The spin of six strongly repelling electrons on a square antiprism

The eight sites have one orbital each, and the 16 bonds are 1–2–…–8, 1–3, 1–7, 1–8, 2–4, 2–8, 3–5, 4–6, 5–7 and 6–8. The Hamiltonian is H = −t Σ hᵢⱼ + U Σ nᵢ↑nᵢ↓, where hᵢⱼ = Σσ (c†ᵢσ cⱼσ + h.c.) hops along a bond. Here t = −1, so energies are in units of |t|.

This finite Hubbard model holds six electrons, and E(S) is its lowest energy with total spin S. Which spin does the ground state have at large U, and from which U on can that be proved?

Each U that suffices for the proof is rounded up, as are bounds marked ≤. Ratios come from the printed numbers.

The one-electron levels are −2 (twice), −1.4142 (twice), 0, 1.4142 (twice) and 4. The fully polarized state fills the lowest six, for an energy of −5.4142 at any U. Let T be the hopping, P project on states with no doubly occupied site, and Q = 1 − P. At U = ∞ only PTP is left.

S | multiplets in P | in Q | lowest of T | lowest of PTP
0 | 140 | 1036 | −10.8284 | −6.1400
1 | 252 | 1260 | −10.8284 | −6.0274
2 | 140 | 280 | −8.8284 | −5.8537
3 | 28 | 0 | −5.4142 | −5.4142

The singlet wins at U = ∞, and since that state feels no repulsion, its energy E* ≈ −6.1400 is an upper bound at every U. For another spin, let γ be the height of PTP above E*, and κ the depth of T below E*, so that Q(H − E*)Q ≥ U − κ. With B = QTP, the Schur complement shows that this spin lies above E* once U > κ + ‖B(PTP − E*)⁻¹B†‖, and more crudely once U > κ + ‖B‖²/γ. For S = 1 the crude value is about 4.6884 + 27.374/0.1126. Keeping all of QHQ gives the exact U at which the spin passes E*. Each value is rounded up and verified (1.5 s in all), and covers every larger U. S = 3 has no states in Q, and stays above E*.

S | κ | γ | ‖B‖² | U that suffices: crude | with the resolvent | with all of QHQ
1 | 4.6884 | 0.1126 | 27.374 | 248 | 90.4 | 84
2 | 2.6884 | 0.2863 | 17.696 | 64.5 | 26.6 | 22.3

So the ground state is a singlet for every U ≥ 84. The crude test asks for 3.0 times that, and the resolvent for 1.08 times. The singlet's own energy is lower at finite U, and an upper bound found at one U holds for all smaller U. Using it in place of E* extends the proof a step at a time.

from U | E(0) ≤ | first other spin to reach it | proved down to U
84 | −6.2588 | 1 | 40.6
40.6 | −6.3837 | 1 | 26.2
26.2 | −6.5139 | 1 | 19
19 | −6.6495 | 1 | 14.8
14.8 | −6.7854 | 1 | 12.3
12.3 | −6.9062 | 1 | 10.6
10.6 | −7.0172 | 1 | 9.41
9.41 | −7.1154 | 1 | 8.55

Together these prove S = 0 for all U ≥ 8.55, where we stop. Uncertified values of E(S) − E*, for the spins that depend on U, are:

U | S = 0 | S = 1 | S = 2
2 | −2.881 | −3.026 | −1.657
5 | −1.637 | −1.655 | −0.835
10 | −0.924 | −0.819 | −0.330
20 | −0.485 | −0.349 | −0.032
50 | −0.199 | −0.076 | 0.157
100 | −0.100 | 0.018 | 0.221
200 | −0.050 | 0.065 | 0.254

Other electron numbers N < 8 go the same way. Near ties at U = ∞ are left undecided.

N | E* | other S | κ | γ | ‖B‖² | U with the resolvent | with all of QHQ
2 | −4.000 (S = 0 or 1, within 0.01) | – | – | – | – | – | –
3 | −5.4142 (S = 3/2) | 1/2 | 0.5858 | 0.2859 | 17.46 | 10.7 | 6.3
4 | −6.8284 (S = 2) | 0 | 1.1716 | 0.7127 | 27.34 | 10.9 | 5.63
4 | the same | 1 | 0.5858 | 0.7136 | 19.08 | 6.33 | 2.33
5 | −6.8284 (S = 5/2) | 1/2 | 2.5858 | 0.6616 | 27.74 | 17.3 | 11.9
5 | the same | 3/2 | 2.0000 | 0.2754 | 19.42 | 18.5 | 14.3
7 | −4.0000 (S = 7/2) | 1/2 | 8.2426 | 0.6234 | 29.90 | 42 | 33.5
7 | the same | 3/2 | 6.8284 | 0.4126 | 24.83 | 41.6 | 34.6
7 | the same | 5/2 | 3.4142 | 0.2090 | 15.84 | 31.8 | 28